Density-matrix bounds for CHNO₃ (SMILES O=C[N+](=O)[O-]) as the C–O1 bond stretches, (8e, 8o)

The model geometry is planar Cs, with these bond lengths in Å: C–O1 1.18; C–N 1.53; N–O2 1.21; N–O3 1.20; C–H 1.10. Angles: O1–C–N 121°, O2–N–C 115°, O3–N–C 117°, H–C–N 110°. Dihedral: O1–C–N–O2 180°. From there C–O1 is set to r = 1.18, 1.4, 1.7, 2, 2.4 and 2.9 Å, the pieces moving rigidly. At each point H is the Coulomb Hamiltonian of 8 electrons in the 8 natural orbitals of a ¹A′ CASSCF/6-31G solution, with 15 inner orbitals (14 a′, 1 a″) kept full. This finite model is defined by its integrals in double precision, and its lower bounds say nothing about the continuum.

Orbitals at 1.18 Å (Cs labels; main atomic weights):
1 (a′): σ(C–O1); O1 2p 56%, C 2p 18%
2 (a′): σ(C–N); N 2p 35%, C 2p 33%, N 2s 12%
3 (a″): π(C–O1); O1 2p 60%, C 2p 39%
4 (a″): nonbonding π; O3 2p 51%, O2 2p 49%
5 (a″): π*(N–O); N 2p 31%, O3 2p 30%, O2 2p 29%
6 (a″): π*(C–O1); C 2p 56%, O1 2p 34%
7 (a′): σ*(C–O1, C–N); C 2s 33%, C 2p 20%, N 2p 17%
8 (a′): σ*(C–O1, C–N); C 2p 47%, O1 2p 17%, non-valence 12%

E(r) is H's lowest singlet eigenvalue, in millihartree (mEh) from −317.135 hartree. The correlation energy will mean its depth below the restricted Hartree–Fock solution of H that is reached from Φ, the closed-shell determinant of these orbitals with most weight in that state. How do the lower bounds hold up along this path, and do MP2 or coupled cluster fall below them?

Energy bounds are rounded outwards (lower ones down, upper ones up), and MP2, CCSD and CCSD(T) energies towards E. The bounds' gaps, and the percentages that follow, come from the printed numbers.

⟨H⟩ is linear in the one- and two-electron density matrices (the moments), so its minimum under conditions that every state obeys is a lower bound, here certified in interval arithmetic. The minimizing moments are called the optimum. With annihilators a, occupations n = a†a and their total N, ⟨B†B⟩ ≥ 0 for any linear combination B of monomials aa (D), a†a† (Q) or a†a (G). For aaa (T1) or a†aa (T2), the three-electron terms cancel in ⟨B†B + BB†⟩ ≥ 0. The moments are spin-invariant, and obey the sum rules ⟨X(N − 8)⟩ = ⟨XS_z⟩ = 0 for X = 1 or a†a.

Full CI gives the trial state Ψ (¹A′), which is numerically exact, so the gaps below are the lower bounds' own slack.
r | natural occupations | weight of Φ | correlation energy | E ≤
1.18 Å | 1.98 1.98 1.93 1.81 0.19 0.07 0.03 0.02 | 0.85 | 168 | −168.220
1.4 Å | 1.97 1.96 1.86 1.81 0.21 0.12 0.05 0.02 | 0.81 | 204 | −144.469
1.7 Å | 1.97 1.89 1.81 1.70 0.32 0.16 0.11 0.03 | 0.72 | 253 | −59.53
2 Å | 1.97 1.83 1.74 1.44 0.57 0.27 0.16 0.03 | 0.56 | 259 | 2.38
2.4 Å | 1.97 1.83 1.43 1.15 0.86 0.57 0.16 0.03 | 0.34 | 252 | 35.995
2.9 Å | 1.97 1.84 1.18 1.04 0.96 0.82 0.15 0.03 | 0.22 | 255 | 45.090

Lower bounds, with each gap as a share of the correlation energy:
r | DQ | DQG | DQG+T1 | DQG+T1+T2
1.18 Å | −868 (417%) | −176.57 (5.0%) | −170.96 (1.6%) | −168.534 (0.19%)
1.4 Å | −1318 (575%) | −156.90 (6.1%) | −149.22 (2.3%) | −145.311 (0.41%)
1.7 Å | −1608 (612%) | −78.44 (7.5%) | −67.08 (3.0%) | −61.63 (0.83%)
2 Å | −1706 (660%) | −16.60 (7.3%) | −5.27 (3.0%) | −0.03 (0.93%)
2.4 Å | −1755 (711%) | 20.49 (6.2%) | 31.07 (2.0%) | 34.892 (0.44%)
2.9 Å | −1789 (719%) | 33.72 (4.5%) | 41.71 (1.3%) | 44.582 (0.20%)
mean seconds | 0.1 | 0.2 | 0.5 | 3.7

Next is the DQG optimum, uncertified. An eigenvalue is the least value of a condition's mean square over B with coefficients of norm 1 (– if above −10⁻⁵).
r | DQG gap | largest difference from Ψ's occupations | T1 eigenvalue | T2 eigenvalue | gap closed by T1
1.18 Å | 8.35 | 0.0087 | −0.0067 | −0.0094 | 67%
1.4 Å | 12.431 | 0.018 | −0.0089 | −0.013 | 62%
1.7 Å | 18.91 | 0.023 | −0.018 | −0.029 | 60%
2 Å | 18.98 | 0.034 | −0.027 | −0.042 | 60%
2.4 Å | 15.505 | 0.052 | −0.047 | −0.081 | 68%
2.9 Å | 11.37 | 0.049 | −0.061 | −0.10 | 70%

At 1.18 Å, Ψ has the leading weights |22220000⟩ 0.852, |22202000⟩ 0.087, |22020200⟩ 0.022 (digits are occupations of that point's natural orbitals, in order). The DQG optimum violates T1, for example on orbitals 2 [σ(C–N)], 5 [π*(N–O)] and 7, 8 [σ*(C–O1, C–N)]. Take B₁ = a₈↑a₅↑a₂↑ and B₂ = a₇↑a₅↑a₂↑ (braces are anticommutators).
rounded mean of | Ψ | DQG
{B₁†, B₁} = n₂↑n₅↑n₈↑ + (1−n₂↑)(1−n₅↑)(1−n₈↑) = 1 − n₂↑ − n₅↑ − n₈↑ + n₂↑n₅↑ + n₂↑n₈↑ + n₅↑n₈↑ | 0.0072 | 0.0031
{B₂†, B₂} = n₂↑n₅↑n₇↑ + (1−n₂↑)(1−n₅↑)(1−n₇↑) | 0.0048 | 0.0009
{B₁†, B₂} = [n₂↑n₅↑ − (1−n₂↑)(1−n₅↑)]a†₈↑a₇↑ = −(1 − n₂↑ − n₅↑)a†₈↑a₇↑ | 0.0037 | 0.0044
In the last column the cross term's size exceeds the Cauchy–Schwarz limit √(0.0031×0.0009) = 0.0017. For B = B₁ − B₂, ⟨B†B + BB†⟩ = 0.0031 + 0.0009 − 2×0.0044 = −0.0048, against 0.0046 in Ψ. Alone, this 2×2 block gives E ≥ −176.54, closing 0.4% of the gap.

That optimum also violates T2, for example on orbitals 2 [σ(C–N)], 4 [nonbonding π] and 7, 8 [σ*(C–O1, C–N)]. Take B₁ = a†₄↓a₈↑a₂↑ and B₂ = a†₄↓a₇↑a₂↑.
rounded mean of | Ψ | DQG
{B₁†, B₁} = n₂↑(1−n₄↓)n₈↑ + (1−n₂↑)n₄↓(1−n₈↑) = n₄↓ − n₂↑n₄↓ + n₂↑n₈↑ − n₄↓n₈↑ | 0.0074 | 0.0038
{B₂†, B₂} = n₂↑(1−n₄↓)n₇↑ + (1−n₂↑)n₄↓(1−n₇↑) | 0.0049 | 0.0014
{B₁†, B₂} = [n₂↑(1−n₄↓) − (1−n₂↑)n₄↓]a†₈↑a₇↑ = (n₂↑ − n₄↓)a†₈↑a₇↑ | 0.0037 | 0.0048
In the last column the cross term's size exceeds the Cauchy–Schwarz limit √(0.0038×0.0014) = 0.0023. For B = B₁ − B₂, ⟨B†B + BB†⟩ = 0.0038 + 0.0014 − 2×0.0048 = −0.0044, against 0.0049 in Ψ. Alone, this 2×2 block gives E ≥ −176.55, closing 0.2% of the gap.

At 2 Å, where the DQG gap is largest in mEh, Ψ has the leading weights |22220000⟩ 0.562, |22202000⟩ 0.180, |22111100⟩ 0.066. The DQG optimum violates T1, for example on orbitals 2 [nonbonding π], 3 [σ(C–O1)] and 7 [π*(N–O)]. For B = a₇↑a₃↓a₂↑, {B†, B} = n₂↑n₃↓n₇↑ + (1−n₂↑)(1−n₃↓)(1−n₇↑) = 1 − n₂↑ − n₃↓ − n₇↑ + n₂↑n₃↓ + n₂↑n₇↑ + n₃↓n₇↑ has the mean 0.003 in Ψ, but −0.009 in that optimum. Alone, this inequality gives E ≥ −16.29, closing 1.6% of the gap.

That optimum also violates T2, for example on orbitals 2 [nonbonding π], 4 [π(C–O1)] and 5 [π*(C–O1)]. Take B₁ = a†₂↓a₅↑a₂↑ and B₂ = a†₂↓a₄↑a₂↑.
rounded mean of | Ψ | DQG
{B₁†, B₁} = n₂↑(1−n₂↓)n₅↑ + (1−n₂↑)n₂↓(1−n₅↑) = n₂↓ − n₂↑n₂↓ + n₂↑n₅↑ − n₂↓n₅↑ | 0.000 | −0.002
{B₂†, B₂} = n₂↑(1−n₂↓)n₄↑ + (1−n₂↑)n₂↓(1−n₄↑) | 0.000 | −0.003
{B₁†, B₂} = [n₂↑(1−n₂↓) − (1−n₂↑)n₂↓]a†₅↑a₄↑ = (n₂↑ − n₂↓)a†₅↑a₄↑ | 0.000 | −0.011
The last column's −0.003 for B₂ is already impossible, and the cross term makes it worse. For B = B₁ + B₂, ⟨B†B + BB†⟩ = −0.002 − 0.003 − 2×0.011 = −0.027, against 0.000 in Ψ. Alone, this 2×2 block gives E ≥ −16.37, closing 1.2% of the gap.

At 2.9 Å, Ψ has the leading weights |22220000⟩ 0.224, |22111100⟩ 0.210, |22202000⟩ 0.199. The DQG optimum violates T2, for example on orbitals 3 [σ(C–O1)], 4 [π(C–O1)], 5 [π*(C–O1)] and 6 [σ*(C–O1)]. Take B₁ = a†₅↓a₄↑a₃↑ and B₂ = a†₃↓a₆↑a₃↑.
rounded mean of | Ψ | DQG
{B₁†, B₁} = n₃↑n₄↑(1−n₅↓) + (1−n₃↑)(1−n₄↑)n₅↓ = n₅↓ + n₃↑n₄↑ − n₃↑n₅↓ − n₄↑n₅↓ | 0.385 | 0.478
{B₂†, B₂} = n₃↑(1−n₃↓)n₆↑ + (1−n₃↑)n₃↓(1−n₆↑) | 0.155 | 0.024
{B₁†, B₂} = −[n₃↑ + (1−n₃↑)]a†₃↓a†₄↑a₆↑a₅↓ = −a†₃↓a†₄↑a₆↑a₅↓ | −0.240 | −0.177
In the last column the cross term's size exceeds the Cauchy–Schwarz limit √(0.478×0.024) = 0.107. For B = B₁ + 2B₂, ⟨B†B + BB†⟩ = 0.478 + 4×0.024 − 4×0.177 = −0.134, against 0.045 in Ψ. Alone, this 2×2 block, the better of two tried, gives E ≥ 33.96, closing 2.1% of the gap.

MP2, CCSD (iterated from the CISD amplitudes) and CCSD(T) are floating-point values for the same H, on the restricted Hartree–Fock solution that Φ relaxes to. A value below a lower bound is marked with the first rung that shows it. A – means that the method was not run, the reference being too poor, or did not converge. Unmarked values lie above E.
r | HOMO–LUMO gap (hartree) | MP2 | CCSD | CCSD(T)
1.18 Å | 0.52 | −120.5 | −167.19 | −167.89
1.4 Å | 0.49 | −93.4 | −141.9 | −143.29
1.7 Å | 0.42 | 29.3 | −48.7 | −62.3 < DQG+T1+T2
2 Å | 0.42 | 185.2 | 21.9 | −44.4 < DQG
2.4 Å | 0.44 | 228.4 | – | –
2.9 Å | 0.44 | 242.9 | – | –
CCSD(T) is below this H's exact energy at 1.7 Å and 2 Å, at 2 Å by at least −0.03 − (−44.4) = 44.37 mEh (17% of the correlation energy).

One point's lower bound and another's upper bound enclose E(2.9 Å) − E(1.18 Å), which the trial energies put at 213.31.
conditions | at least | at most | width over that
DQG | 33.72 − (−168.220) = 201.94 | 45.090 − (−176.57) = 221.66 | 9.2%
DQG+T1 | 41.71 − (−168.220) = 209.93 | 45.090 − (−170.96) = 216.05 | 2.9%
DQG+T1+T2 | 44.582 − (−168.220) = 212.802 | 45.090 − (−168.534) = 213.624 | 0.39%
DQG proves that 1.18 Å is the lowest of these points in this orbital space, whereas DQ cannot rule out 1.4 Å, 1.7 Å, 2 Å, 2.4 Å or 2.9 Å.